A ladder of bounds on the lowest ¹A₁, ³A₁ and ³E levels of HeH₅⁵⁺ (regular octahedron, R = 2 bohr)

Two electrons move in the continuum around fixed nuclei: He and H(1) are the poles of a regular octahedron with every edge R, and H(2), H(3), H(4) and H(5) go round its equator, where R = 2. In atomic units Ĥ = h₁ + h₂ + 1/r₁₂, with h = −∇²/2 − 2/r_He − 1/r_H(1) − 1/r_H(2) − 1/r_H(3) − 1/r_H(4) − 1/r_H(5). Energies omit the nuclear repulsion, 8·1/2 + 4·2/2 + 2·1/2.828 + 2/2.828 ≈ 9.414. The point group is C4v, with He at (0, 0, 1.21), H(1) at (0, 0, −1.62) and H(2) at (1.41, 0, −0.20) and the others placed by symmetry. In each of the sectors ¹A₁ (totally symmetric), ³A₁ and ³E (transforming like x), the levels are E₀ ≤ E₁ ≤ …, with each multiplet counted once. Enclose E₀.

Bounds are rounded outwards (lower ones and ρ down, upper ones up). Percentage gaps come from the printed numbers.

The simplest bound unites the centres. With the hydrogen-like g_A = −∇²/2 − 7/r_A, h = (2/7)g_He + (1/7)g_H(1) + (1/7)g_H(2) + (1/7)g_H(3) + (1/7)g_H(4) + (1/7)g_H(5), so dropping the repulsion and filling each g's shells gives at least −49 for singlets (1s²) and −30.625 for triplets (1s 2s). The states of h below −1.52 are counted by the eigenvalues above 1 of its Birman–Schwinger kernel. Expanding that in 1710 Sturmians, with a bound on the rest, shows that eigenvalue number 17 is at most 0.979, so there are only 16: 6×a₁ + 4×e + b₁ + b₂. Gaussian orbitals |i⟩ approximate those, and 4×a₁ + b₁ + 2×e + b₂ more allow for correlation. Bounds on their residuals prove h ≥ Σ eᵢ|i⟩⟨i| − 1.52(1 − P), where P projects on all 26. These are the main ones used below, with their radius about the centre of charge, their mean inverse distance from each kind of centre (which shows where they sit) and their e:

orbital | √⟨r²⟩ | ⟨1/r_He⟩ | ⟨1/r_H(1)⟩ | ⟨1/r_H(2)⟩ | e
1a₁ | 1.31 | 1.75 | 0.41 | 0.56 | −4.476
2a₁ | 1.50 | 0.87 | 0.75 | 0.64 | −3.599
1e | 1.66 | 0.56 | 0.49 | 0.69 | −3.146
3a₁ | 1.91 | 0.57 | 1.08 | 0.54 | −2.650
4a₁ | 2.3 | 0.58 | 0.40 | 0.47 | −2.276
2e | 2.2 | 0.60 | 0.46 | 0.48 | −2.173
5a₁ | 2.9 | 0.56 | 0.40 | 0.38 | −1.845
3e | 3.1 | 0.37 | 0.35 | 0.40 | −1.704

¹A₁ has 10·11/2 (a₁⊗a₁) + 6·7/2 (e⊗e) + 2·3/2 (b₁⊗b₁) + 2·3/2 (b₂⊗b₂) = 82 configurations. ³A₁ has 10·9/2 (a₁⊗a₁) + 6·5/2 (e⊗e) + 2·1/2 (b₁⊗b₁) + 2·1/2 (b₂⊗b₂) = 62 configurations. ³E has 10·6 (a₁⊗e) + 6·2 (e⊗b₁) + 6·2 (e⊗b₂) = 84 configurations. Without repulsion a configuration has its bare energy, the sum of its e. A state with an electron outside P is only known to lie above −4.476 − 1.52 = −5.996, a ceiling on every bound from these orbitals. Bazley's projection restores part of the repulsion: by Cauchy–Schwarz, 1/r₁₂ is at least the operator that is (Q r₁₂ Q)⁻¹ on a set Q of configurations and 0 elsewhere, so that replacement lowers every level.

Alone in Q, a configuration is lifted by 1/⟨r₁₂⟩, which is less than its true ⟨1/r₁₂⟩, while the others stay at their bare energies. The lowest few are:

sector | configuration | bare | ⟨r₁₂⟩ | bare + 1/⟨r₁₂⟩ | ⟨1/r₁₂⟩
¹A₁ | (1a₁)² | −4.476 − 4.476 = −8.952 | 1.262 | −8.16 | 1.09
¹A₁ | 1a₁ 2a₁ | −4.476 − 3.599 = −8.075 | 1.727 | −7.50 | 0.842
¹A₁ | (2a₁)² | −3.599 − 3.599 = −7.198 | 1.919 | −6.68 | 0.686
¹A₁ | 1a₁ 3a₁ | −4.476 − 2.650 = −7.126 | 2.411 | −6.71 | 0.563
³A₁ | 1a₁ 2a₁ | −4.476 − 3.599 = −8.075 | 2.149 | −7.61 | 0.525
³A₁ | 1a₁ 3a₁ | −4.476 − 2.650 = −7.126 | 2.462 | −6.72 | 0.472
³A₁ | 1a₁ 4a₁ | −4.476 − 2.276 = −6.752 | 2.363 | −6.33 | 0.502
³A₁ | 1a₁ 5a₁ | −4.476 − 1.845 = −6.321 | 2.822 | −5.97 | 0.427
³E | 1a₁ 1e | −4.476 − 3.146 = −7.622 | 2.123 | −7.15 | 0.533
³E | 2a₁ 1e | −3.599 − 3.146 = −6.745 | 2.268 | −6.30 | 0.499
³E | 1a₁ 2e | −4.476 − 2.173 = −6.649 | 2.295 | −6.21 | 0.522
³E | 1a₁ 3e | −4.476 − 1.704 = −6.180 | 3.192 | −5.87 | 0.370

With Q made of all configurations of the lowest orbitals (36 s in all), each sector's first two levels are bounded as follows:

orbitals | size of Q in ¹A₁ | E₀ ≥ | E₁ ≥ | size of Q in ³A₁ | E₀ ≥ | E₁ ≥ | size of Q in ³E | E₀ ≥ | E₁ ≥
1 | 1 | −8.160 | −8.075 | 0 | −8.075 | −7.126 | 0 | −7.622 | −6.745
2 | 3 | −8.145 | −7.410 | 1 | −7.610 | −7.126 | 0 | −7.622 | −6.745
4 | 4 | −8.138 | −7.406 | 1 | −7.610 | −7.126 | 2 | −7.151 | −6.649
5 | 7 | −8.135 | −7.387 | 3 | −7.603 | −6.752 | 3 | −7.151 | −6.649
7 | 12 | −8.120 | −7.382 | 6 | −7.593 | −6.705 | 5 | −7.143 | −6.649
11 | 20 | −8.112 | −7.365 | 11 | −7.588 | −6.704 | 14 | −7.134 | −6.292
16 | 33 | −8.108 | −7.360 | 21 | −7.585 | −6.693 | 32 | −7.127 | −6.286
21 | 55 | −8.097 | −7.350 | 39 | −7.581 | −6.685 | 55 | −7.122 | −6.282
26 | 82 | −8.079 | −7.321 | 62 | −7.575 | −6.677 | 84 | −7.119 | −6.278

For a normalized ψ of K symmetrized correlated Gaussians, λ = ⟨Ĥ⟩ is an upper bound and r = (Ĥ − λ)ψ is the residual. If λ < ρ ≤ E₁, then (Ĥ − E₀)(Ĥ − ρ) ≥ 0, which gives Temple's E₀ ≥ λ − ‖r‖²/(ρ − λ). Even with half its kinetic energy, h is certified to stay above −7.6. So with T the electrons' kinetic energy and any s > 0, Ĥ + c ≥ (T + s)/2 for c = 15.2 + s/2. Dividing the product by Ĥ + c discounts the residual's short wavelengths, and gives the weighted bound E₀ ≥ λ − μ(ρ + c)/(ρ − λ) for a certified μ ≥ 2⟨r|(T + s)⁻¹|r⟩. Both norms are rounded up far enough to cover the rounding of λ.

¹A₁ has ρ = −7.321, s = 2 and c = 16.2:

K | λ | ‖r‖² | μ | Temple's bound | weighted bound | seconds
2 | −7.913 | 5.26 | 0.230 | −16.80 | −11.363 | 0.2
4 | −7.991 | 3.86 | 0.0889 | −13.76 | −9.170 | 0.4
8 | −8.022 | 2.88 | 0.0352 | −12.14 | −8.468 | 0.9
16 | −8.035 | 1.60 | 0.00882 | −10.28 | −8.145 | 2.2
32 | −8.0388 | 0.727 | 0.00158 | −9.06 | −8.0584 | 6.8
64 | −8.03939 | 0.271 | 0.000211 | −8.417 | −8.04200 | 25
128 | −8.039460 | 0.108 | 2.46×10⁻⁵ | −8.190 | −8.039765 | 110

In the last row ρ − λ = 0.718460, so the weighted bound subtracts 2.46×10⁻⁵·8.879/0.718460 ≤ 0.000305.

³A₁ has ρ = −6.677, s = 5 and c = 17.7:

K | λ | ‖r‖² | μ | Temple's bound | weighted bound | seconds
1 | −7.204 | 5.54 | 0.436 | −17.8 | −16.324 | 0.1
2 | −7.446 | 5.32 | 0.166 | −14.37 | −9.826 | 0.3
4 | −7.521 | 3.77 | 0.0613 | −11.99 | −8.322 | 0.6
8 | −7.550 | 2.54 | 0.0226 | −10.46 | −7.836 | 1.4
16 | −7.5630 | 1.57 | 0.00746 | −9.34 | −7.6559 | 3.8
32 | −7.5664 | 0.753 | 0.00120 | −8.414 | −7.5813 | 11
64 | −7.56693 | 0.306 | 0.000156 | −7.911 | −7.56887 | 37

In the last row ρ − λ = 0.88993, so the weighted bound subtracts 0.000156·11.023/0.88993 ≤ 0.00194.

³E has ρ = −6.278, s = 5 and c = 17.7:

K | λ | ‖r‖² | μ | Temple's bound | weighted bound | seconds
2 | −6.974 | 4.26 | 0.178 | −13.10 | −9.896 | 0.2
4 | −7.065 | 3.19 | 0.0593 | −11.12 | −7.926 | 0.4
8 | −7.090 | 1.96 | 0.0211 | −9.51 | −7.387 | 1.1
16 | −7.1013 | 1.11 | 0.00699 | −8.45 | −7.1983 | 2.5
32 | −7.1049 | 0.553 | 0.00145 | −7.774 | −7.1250 | 6.7
64 | −7.10555 | 0.269 | 0.000279 | −7.431 | −7.10941 | 20
128 | −7.105659 | 0.153 | 5.08×10⁻⁵ | −7.291 | −7.106361 | 71

In the last row ρ − λ = 0.827659, so the weighted bound subtracts 5.08×10⁻⁵·11.422/0.827659 ≤ 0.000702.

Here are the lower bounds together. In brackets is each one's gap to the best upper bound, relative to the ionization energy (the ion's ground energy, from a separate trial function, less this level's upper bound: −4.475 + 8.039 = 3.564 for ¹A₁, −4.475 + 7.566 = 3.091 for ³A₁, −4.475 + 7.105 = 2.630 for ³E).

method | ¹A₁ | ³A₁ | ³E
united centres | −49 (1149%) | −30.625 (746%) | −30.625 (894%)
bare | −8.952 (26%) | −8.075 (16%) | −7.622 (20%)
Bazley, one configuration | −8.160 (3.4%) | −7.610 (1.4%) | −7.151 (1.7%)
Bazley, 26 orbitals | −8.079 (1.1%) | −7.575 (0.26%) | −7.119 (0.51%)
Temple | −8.190 (4.2%) | −7.911 (11%) | −7.291 (7.0%)
weighted | −8.039765 (0.0086%) | −7.56887 (0.063%) | −7.106361 (0.027%)
E₀ ∈ | [−8.039765, −8.039460] | [−7.56887, −7.56693] | [−7.106361, −7.105659]

³A₁ − ¹A₁ is in [0.470590, 0.472835], and the first row whose bound on ³A₁ proves that order is "Bazley, one configuration". ³E − ¹A₁ is in [0.933099, 0.934106], and the first row whose bound on ³E proves that order is "bare". Adding at least 9.414 for the centres puts ¹A₁ above 1.374, at least 4.221 above separated ground-state He + H⁺ + H⁺ + H⁺ + H⁺ + H⁺ (at most −(2 − 5/16)² ≤ −2.847, by a screened 1s² trial function). Adding at least 9.414 for the centres puts ³A₁ above 1.845, at least 4.345 above separated ground-state He⁺ + H + H⁺ + H⁺ + H⁺ + H⁺ (−2 − 1/2 = −2.5). The lowest triplet is ³A₁, as the same methods give ³E ≥ −7.106361, ³B₁ ≥ −6.477, ³B₂ ≥ −6.118 and at least −5.996 in every other sector. The last trial functions have these means, which are not bounds (Σ runs over the electrons, and equivalent centres are averaged):

state | kinetic energy | r₁₂ | 1/r₁₂ | Σ1/r_He | Σ1/r_H(1) | Σ1/r_H(2)
¹A₁ | 2.484 | 1.70 | 0.756 | 2.777 | 0.953 | 1.194
³A₁ | 3.000 | 2.29 | 0.488 | 2.560 | 1.221 | 1.178
³E | 2.770 | 2.26 | 0.496 | 2.244 | 0.911 | 1.243